The Ising ferromagnet in a field on the square lattice with axial second neighbours, from its Lee–Yang zeros

The infinite square lattice with axial second neighbours has a site at each integer (r₁,r₂). Bonds join sites that differ by (1,0), (0,1) or (2,0). Relative to all spins up, each bond of unlike spins has weight u = e^(−2βJ) = 2/3, and each down spin z = e^(−2βh) = 1/4. Bound p = lim (ln Z)/N per site.

Bounds are rounded outwards (lower ones down, upper ones up), and the table's gaps come from the printed numbers.

By Lee and Yang all zeros lie at z = e^(iθ), so p is the mean of g(x) = ½ ln(9/16 + (1/4)x) over x = 2 − 2cos θ in [0, 4], and g's derivatives alternate in sign. The cluster expansion p = Σ bₖzᵏ gives cₖ = ⟨cos kθ⟩ = −k bₖ, and then ⟨x⟩ = 2 − 2c₁, ⟨x²⟩ = 6 − 8c₁ + 2c₂, and so on.

A cell has one site of coordination 6, three bonds, one triangle and three four-rings. Expanding the density of down spins on Weitz's tree of self-avoiding walks gives:
b₁ = u⁶, so c₁ = −64/729
b₂ = 3u¹⁰ − (7/2)u¹², so c₂ ≈ −0.05010
b₃ = u¹² + 12u¹⁴ − 33u¹⁶ + (61/3)u¹⁸, so c₃ ≈ −0.03699
b₄ = u¹⁴ + 10u¹⁶ + 39u¹⁸ − (497/2)u²⁰ + 344u²² − (583/4)u²⁴, so c₄ ≈ −0.03051
b₅ = u¹⁶ + 16u¹⁸ + 52u²⁰ + 17u²² − 1542u²⁴ + 3899u²⁶ − 3615u²⁸ + (5861/5)u³⁰, so c₅ ≈ −0.02646
b₆ = 2u¹⁸ + 24u²⁰ + 114u²² + (103/2)u²⁴ − 1002u²⁶ − 7308u²⁸ + 34960u³⁰ − (110475/2)u³² + 38535u³⁴ − (60835/6)u³⁶, so c₆ ≈ −0.02403
The next cₖ are about −0.0223, −0.0210.

For k = 0, 1, …, the moments mₖ = ⟨xᵏ⟩ begin 1, 1586/729, 3508646/531441, then about 22.1066, 77.5580, 279.621. The means of (4 − x)xᵏ begin 1330/729, 1116130/531441, then about 4.30199, 10.8682, 30.6111. These means, and the rules and series below, use the unrounded cₖ.

A Gauss, Radau or Lobatto rule replaces the spectrum by a few weighted nodes with the same moments up to order K, fixing none, one or both ends of x's range as nodes. The others are the roots of a polynomial that is orthogonal under the weight which vanishes at those ends. The rule integrates a Hermite interpolant of g, whose remainder has one sign, so rules with a node at 0 give lower bounds and the others upper bounds.
K = 1: Lobatto gives (665/1458) g(0) + (793/1458) g(4) ≈ −0.131 + 0.121, so p ≥ −0.010.
   Gauss gives g(1586/729), so p ≤ 0.051.
K = 2: Radau gives 0.2831 g(0) + 0.716914 g(3.03465) ≈ −0.08144 + 0.09983, so p ≥ 0.0183.
   Radau gives 0.64041 g(1.1512) + 0.3596 g(4) ≈ −0.05193 + 0.08024, so p ≤ 0.0284.
K = 3: Lobatto gives 0.19978 g(0) + 0.52536 g(2.048) + 0.27486 g(4) ≈ −0.0575 + 0.0189 + 0.0613, so p ≥ 0.0227.
   Gauss, from the roots of x² − 4.14295x + 2.41119, gives 0.462033 g(0.700410) + 0.537967 g(3.44254) ≈ −0.070310 + 0.094914, so p ≤ 0.0247.
K = 4: Radau, from the roots of x² − 5.05575x + 5.18121, gives 0.15135 g(0) + 0.41055 g(1.4284) + 0.43810 g(3.6274) ≈ −0.04354 − 0.01721 + 0.08429, so p ≥ 0.02354.
   Radau, from the roots of x² − 3.139538x + 1.256103, gives 0.35690 g(0.47065) + 0.424299 g(2.66889) + 0.2188 g(4) ≈ −0.068779 + 0.043870 + 0.048824, so p ≤ 0.02392.

Gaps are relative to the last row's midpoint, p ≈ 0.0237.
K | p ≥ | p ≤ | gap/p
5 | 0.023701 | 0.023779 | 0.33%
6 | 0.023733 | 0.023750 | 0.072%
7 | 0.0237404 | 0.0237440 | 0.015%
8 | 0.02374187 | 0.02374266 | 0.0033%
These rules and 8 exact moments took 1 s. Up to K = 1 the lower rules don't beat the trivial p ≥ 0. The cluster expansion begins with about 0.02195 + 0.001566 + 0.0001927 + 2.980×10⁻⁵ ≈ 0.02374. Over a range of z, until the bounds grow wide, K = 8 gives:
z | p ≥ | p ≤
1/10 | 0.009042 | 0.009043
1/4 | 0.023741 | 0.023743
1/2 | 0.05224 | 0.05262
3/4 | 0.083 | 0.096

The magnetization is M = ⟨(15/16)/(9/16 + (1/4)x)⟩. That function's derivatives have the opposite signs, so the K = 8 rules swap sides and give 0.948374 ≤ M ≤ 0.948389. Using only |cₖ| ≤ 1 beyond order 8 would leave a gap of 1.1×10⁻⁶ in p, 1.4 times the one in the row K = 8.